Completing the square for a quartic single well

(a) A particle on the line has H = −d²/dx² + V with V = x⁴/2 − x/4 (ħ²/2m = 1). E₀ is its lowest energy. Bound E₀ from below by factorizing H, and from above by a trial state.
(b) As in (a), with V = 2x⁴ − x/4.

Bounds are rounded outwards (lower ones down, upper ones up). Gaps, and the percentages by which bounds miss, come from the rounded numbers as printed.

(a) For real W(x), integrating ‖ψ′ + Wψ‖² by parts gives H = A†A + U, with A = d/dx + W and U = V + W′ − W². As A†A ≥ 0, E₀ ≥ inf U, and a number lies under U if the difference can be written with no negative term.

With W = ax, U = x⁴/2 − a²x² − x/4 + a, and inf U is largest near a = 0.730. For W = 2x/3,
  W′ = 2/3 and W² = 4x²/9
  U = x⁴/2 − 4x²/9 − x/4 + 2/3
  U − 3/8 = x⁴/2 − 4x²/9 − x/4 + 7/24 = (1/2)(x² − 5/8)² + (13/72)(x − 9/13)² + 49/4992 ≥ 0
so E₀ ≥ 3/8 = 0.375.

With W = bx + a, U = x⁴/2 − b²x² − (2ab + 1/4)x + b − a², and inf U is largest near a = −0.154 and b = 0.809. For W = 5x/6 − 1/6,
  W′ = 5/6 and W² = 25x²/36 − 5x/18 + 1/36
  U = x⁴/2 − 25x²/36 + x/36 + 29/36
  U − 21/40 = x⁴/2 − 25x²/36 + x/36 + 101/360 = (1/2)(x² − 7/10)² + (1/180)(x + 5/2)² + 1/1200 ≥ 0
so E₀ ≥ 21/40 = 0.525.

Upper bound. The mean energy of any trial state is at least E₀. Take ψ = φ = e^(−3(x − 1/10)²/5), so that ψ′/φ = 3/25 − 6x/5. Averaging over the normalized φ², x is Gaussian with mean 1/10 and variance 5/12, so ⟨x⟩ = 1/10, ⟨x²⟩ = 32/75 and ⟨x⁴⟩ = 8189/15000. Then
  kinetic = ⟨36x²/25 − 36x/125 + 9/625⟩ = 384/625 − 18/625 + 9/625 = 3/5
  potential = ⟨x⁴/2 − x/4⟩ = 8189/30000 − 1/40 = 7439/30000
and E₀ ≤ 3/5 + 7439/30000 = 25439/30000 < 0.848.

So 0.525 ≤ E₀ ≤ 0.848, a gap of 35% of the zero-point energy (0.922). Numerically (uncertified) E₀ ≈ 0.8286. On the same scale the lower bounds 0.375 and 0.525 miss it by 49% and 33%, and the upper by 2.1%. In the numerical state, and for the last W, ⟨A†A⟩ makes up 18% of E₀ − 21/40 and ⟨U − 21/40⟩ the other 82%.

(b) With W = ax, U = 2x⁴ − a²x² − x/4 + a, and inf U is largest near a = 1.21. For W = x,
  W′ = 1 and W² = x²
  U = 2x⁴ − x² − x/4 + 1
  U − 37/50 = 2x⁴ − x² − x/4 + 13/50 = 2(x² − 3/10)² + (1/5)(x − 5/8)² + 3/1600 ≥ 0
so E₀ ≥ 37/50 = 0.74.

Upper bound. Take ψ = φ = e^(−7x²/8), so that ψ′/φ = −7x/4. Averaging over the normalized φ², x is Gaussian with mean 0 and variance 2/7, so ⟨x⟩ = 0, ⟨x²⟩ = 2/7 and ⟨x⁴⟩ = 12/49. Then
  kinetic = ⟨49x²/16⟩ = 7/8
  potential = ⟨2x⁴ − x/4⟩ = 24/49
and E₀ ≤ 7/8 + 24/49 = 535/392 < 1.365.

So 0.740 ≤ E₀ ≤ 1.365, a gap of 45% of the zero-point energy (1.39). Numerically (uncertified) E₀ ≈ 1.3308. On the same scale the lower bound misses it by 43%, and the upper by 2.5%. In the numerical state, ⟨A†A⟩ makes up 31% of E₀ − 37/50 and ⟨U − 37/50⟩ the other 69%.